XY network of seven spins with a staggered mode

With Pauli matrices X, Y, Z, and no cut-off on the quanta, whose energy is the unit,
H = h + a†a + gV(a + a†), g = 0.3,
h = −0.5(X₁X₂ + Y₁Y₂ + X₂X₃ + Y₂Y₃ + X₂X₆ + Y₂Y₆ + X₃X₄ + Y₃Y₄ + X₄X₅ + Y₄Y₅ + X₄X₇ + Y₄Y₇ + X₅X₆ + Y₅Y₆ + X₆X₇ + Y₆Y₇),
V = Z₁ − Z₂ + Z₃ − Z₄ − Z₅ + Z₆ − Z₇.
Enclose the lowest energy E.

Bounds are rounded outwards (lower ones down, upper ones up). Gaps come from the printed numbers.

h has the lowest level −4.926. With |A|² = A†A, dropping |a + gV|² leaves h − 0.09V² ≥ −6.217, where
V² = 7 − 2(Z₁Z₂ − Z₁Z₃ + Z₁Z₄ + Z₁Z₅ − Z₁Z₆ + Z₁Z₇ + Z₂Z₃ − Z₂Z₄ − Z₂Z₅ + Z₂Z₆ − Z₂Z₇ + Z₃Z₄ + Z₃Z₅ − Z₃Z₆ + Z₃Z₇ − Z₄Z₅ + Z₄Z₆ − Z₄Z₇ + Z₅Z₆ − Z₅Z₇ + Z₆Z₇).
The bound ignores the commutators
C = [h, V] = −2i(X₁Y₂ − Y₁X₂ − X₂Y₃ + Y₂X₃ − X₂Y₆ + Y₂X₆ + X₃Y₄ − Y₃X₄ − X₅Y₆ + Y₅X₆ + X₆Y₇ − Y₆X₇),
D = [V, C] = 8(X₁X₂ + Y₁Y₂ + X₂X₃ + Y₂Y₃ + X₂X₆ + Y₂Y₆ + X₃X₄ + Y₃Y₄ + X₅X₆ + Y₅Y₆ + X₆X₇ + Y₆Y₇),
C†C = 48 − 8(Z₁Z₂ − X₁X₃ − Y₁Y₃ − X₁X₆ − Y₁Y₆ + Z₂Z₃ − X₂X₄ − Y₂Y₄ − X₂X₅ − Y₂Y₅ + Z₂Z₆ − X₂X₇ − Y₂Y₇ + Z₃Z₄ − X₃X₆ − Y₃Y₆ + Z₅Z₆ − X₅X₇ − Y₅Y₇ + Z₆Z₇) + 8(X₁Y₂X₃Y₄ − X₁Y₂Y₃X₄ − Y₁X₂X₃Y₄ + Y₁X₂Y₃X₄ − X₁Y₂X₅Y₆ + X₁Y₂Y₅X₆ + Y₁X₂X₅Y₆ − Y₁X₂Y₅X₆ + X₁Y₂X₆Y₇ − X₁Y₂Y₆X₇ − Y₁X₂X₆Y₇ + Y₁X₂Y₆X₇ − X₂X₃Y₄Y₆ + X₂Y₃X₄Y₆ + Y₂X₃Y₄X₆ − Y₂Y₃X₄X₆ + X₂Y₃X₅Y₆ − X₂Y₃Y₅X₆ − Y₂X₃X₅Y₆ + Y₂X₃Y₅X₆ − X₂Y₃X₆Y₇ + X₂Y₃Y₆X₇ + Y₂X₃X₆Y₇ − Y₂X₃Y₆X₇ − X₃Y₄X₅Y₆ + X₃Y₄Y₅X₆ + Y₃X₄X₅Y₆ − Y₃X₄Y₅X₆ + X₃Y₄X₆Y₇ − X₃Y₄Y₆X₇ − Y₃X₄X₆Y₇ + Y₃X₄Y₆X₇).

Eigenstates have ⟨[H, Va]⟩ = ⟨(C − V)a − gV²⟩ = 0. Adding cg times this and its adjoint turns the square into |a + g(1 − c)V − gcC|², and leaves h − g²[(1 + c²)V² − c(1 − c)D + c²C†C]. Its lowest level, a lower bound on E for any c, is at least −6.018 at c = 0.05, −5.898 at 0.1, −5.860 at 0.15, −5.919 at 0.2 and −6.092 at 0.25 (near the best of eleven values tried, 50 ms in all). For c = 0.15 the operator is
h − 0.092025V² + 0.011475D − 0.002025C†C.

The adiabatic bound works with the coordinate q = (a + a†)/2 instead. The zero-point energy of an oscillator of frequency κ gives a†a ≥ (1 − κ²)q² − (1 − κ)/2, and what is left can be minimized at each q. The lowest level of h + 0.6qV is concave in q, so it lies above its chords, and its slope is at most 4.2 in size. At q = 0, ±0.4, …, ±2.8 it is at least −4.926, −5.198, −5.782, −6.83, −8.134, −9.565, −11.068, −12.618. With κ = 0.1 the worst piece is −2.41 − 3.5775q + 0.99q² − 0.45, at q ≈ 1.807, so E ≥ −6.092. A finer and wider grid gives −6.081 at κ = 0.1, and a coherent state at q = 1.8 gives E ≤ −5.597.

Ritz gives −5.165 with 1 quantum, −5.270 with 2, −5.436 with 4, −5.657 with 8 and −5.6801299 with 16. From below, E ≥ x if every 128×128 pivot Fₙ = h + n − x − (n + 1)g²VFₙ₊₁⁻¹V is positive, where a completed square shows Fₙ ≥ n/2 for large n. With that and Ritz at 30 quanta, E is in [−5.6801326, −5.6801325] (0.6 s). Relative to the shift from h's level (≈ 0.754) the gaps are 71% (square), 24% (commutator) and 53% (adiabatic).

uncertified means | h | V² | D | C†C
lowest level at c = 0 | −3.93 | 25.43 | 52.62 | 75.09
at c = 0.15 | −3.23 | 32.49 | 45.49 | 79.57
Ritz state, with ⟨a†a⟩ ≈ 2.8 | −2.67 | 36.34 | 39.18 | 96.76

As g varies, with the lower bounds on the left:
g | square | commutator (c) | adiabatic (κ) | E | coherent state
0.075 | −4.980 | −4.953 (0.15) | −4.971 (0.93) | [−4.941, −4.940] | −4.926
0.15 | −5.153 | −5.040 (0.15) | −5.068 (0.8) | [−4.992, −4.991] | −4.928
0.225 | −5.492 | −5.227 (0.2) | −5.237 (0.5) | [−5.103, −5.102] | −4.943
0.3 | −6.217 | −5.860 (0.15) | −6.081 (0.1) | [−5.681, −5.680] | −5.597
0.45 | −10.665 | −10.526 (0.05) | −10.949 (0.05) | [−10.464, −10.463] | −10.446
0.6 | −18.057 | −17.976 (0.03) | −18.438 (0) | [−17.942, −17.941] | −17.930